Young-diagram inequalities for the SU(3) polyacene strip

For each n ∈ ℤ, the sites aₙ, bₙ, cₙ and dₙ have three states (colours), P swaps two sites, and

H = Σₙ [P(aₙ, cₙ) + P(bₙ, dₙ) + P(cₙ, aₙ₊₁) + P(dₙ, bₙ₊₁) − P(aₙ, bₙ)].

Bound the ground-state energy per cell, e, in exact rationals.

Bounds and percentage ranges are rounded outwards (lower ends down, upper ends up), but values after ≈ are rounded to the nearest. The gap and percentages come from the printed bounds.

Averaged over n, let x = ⟨P(aₙ, cₙ) + P(bₙ, dₙ) + P(cₙ, aₙ₊₁) + P(dₙ, bₙ₊₁)⟩/4 and y = ⟨P(aₙ, bₙ)⟩, so that e = 4x − y. A block here is two groups of sites, with one coupling inside each and one between them. The sum P(A) of all swaps in a group equals Σ(column − row) over the boxes of its Young diagram, which has at most three rows and is written by row lengths. The swaps across are P(A; B) = P(A ∪ B) − P(A) − P(B), and α⊗β → γ gives the diagrams of A, B and A ∪ B. A block's lowest level, averaged over its images under the lattice's symmetries, is a linear inequality on the means, and a linear program combines these.

Single bonds give x ≥ −1 and y ≤ 1, so e ≥ −4 − 1 = −5. Such blocks of three, four, five or six gain nothing in x and y alone.

Bring in the uncoupled p = ⟨P(aₙ, aₙ₊₁) + P(bₙ, bₙ₊₁)⟩/2, which must cancel in the end:
- P(a₁, c₁, c₂; a₂) is least for [21]⊗[1] → [211], at −2 − 0 = −2, so 2x + p ≥ −2.
- 2P(a₁, a₂; c₁) − P(a₁, a₂) is least for [11]⊗[1] → [111], at 2(−3 + 1) − (−1) = −3, tied with [2]⊗[1] → [21], so 4x − p ≥ −3.
Then e = (2/3)(2x + p) + (2/3)(4x − p) − y ≥ −4/3 − 2 − 1 = −13/3 ≈ −4.3333. An optimal point is x = −5/6, y = 1, p = −1/3.

Bring in the uncoupled q = ⟨P(cₙ, cₙ₊₁) + P(dₙ, dₙ₊₁)⟩/2, which must cancel in the end:
- P(a₁, c₂; c₁, a₂) is least for [11]⊗[2] → [211], at −2 + 1 − 1 = −2, tied with [2]⊗[11] → [211] and [2]⊗[2] → [22], so 2x + p + q ≥ −2.
- 2P(c₁, c₂; a₂) − P(c₁, c₂) is least for [11]⊗[1] → [111], at 2(−3 + 1) − (−1) = −3, tied with [2]⊗[1] → [21], so 4x − q ≥ −3.
Then e = (2/5)(4x − p) + (2/5)(2x + p + q) + (2/5)(4x − q) − y ≥ −6/5 − 4/5 − 6/5 − 1 = −21/5 = −4.2. An optimal point is x = −4/5, y = 1, p = −1/5, q = −1/5.

All two-group blocks of up to six among seven consecutive sites (ordered a₁, b₁, c₁, d₁, a₂, …), with 10 unknowns, stay at −21/5. The uncoupled p and q were picked with hindsight, by trying subsets of the means in this program's certificate.

From above, take products of antisymmetrized blocks. A swap is −1 inside one, and between blocks its mean is the chance of equal colours. Periods of 1, 2 and 3 cells were searched.
- Single sites, repeated every cell: give colour 1 to a₁, b₁ and colour 2 to c₁, d₁. Then x = 0 and y = 1, so e ≤ −1.
- Pairs, repeated every two cells: antisymmetrize a₁c₁ in colours {1, 2}, b₁d₁ in colours {1, 2}, a₂c₂ in colours {1, 3} and b₂d₂ in colours {1, 3}. Then x = (−4×1 + 4×1/4)/8 = −3/8 and y = 1/2, so e ≤ −2.
- Up to three sites, repeated every three cells: antisymmetrize a₁c₁a₂ in a singlet, b₁d₁b₂ in a singlet, c₂a₃c₃ in a singlet and d₂b₃d₃ in a singlet. Then x = (−8×1 + 4×1/3)/12 = −5/9 and y = 1/3, so e ≤ −23/9 ≈ −2.5556.

Numerically, weighted clusters of 9 sites certify e ≥ −3.675 (0.3 s for the best cluster tried), and a matrix-product state of bond dimension 32 certifies e ≤ −3.307 (4 s). The gap between the rational bounds −21/5 and −23/9 is 1.644, about 38% of the best upper bound's depth below the infinite-temperature energy of 1. By the numerical bounds, the rational lower bound's own error is 31 to 55% of that gap.

The matrix-product state has x = −0.6547, y = 0.6887, p = 0.0940 and q = 0.0607 (uncertified). Its excess over −21/5, which includes its own error, is the sum of each inequality's slack times its multiplier:

inequality | slack | multiplier | product
4x − p ≥ −3 | 0.2872 | 2/5 | 0.1149
2x + p + q ≥ −2 | 0.8453 | 2/5 | 0.3381
4x − q ≥ −3 | 0.3205 | 2/5 | 0.1282
y ≤ 1 | 0.3113 | 1 | 0.3113

These products, from the rounded means, add up to 0.8925.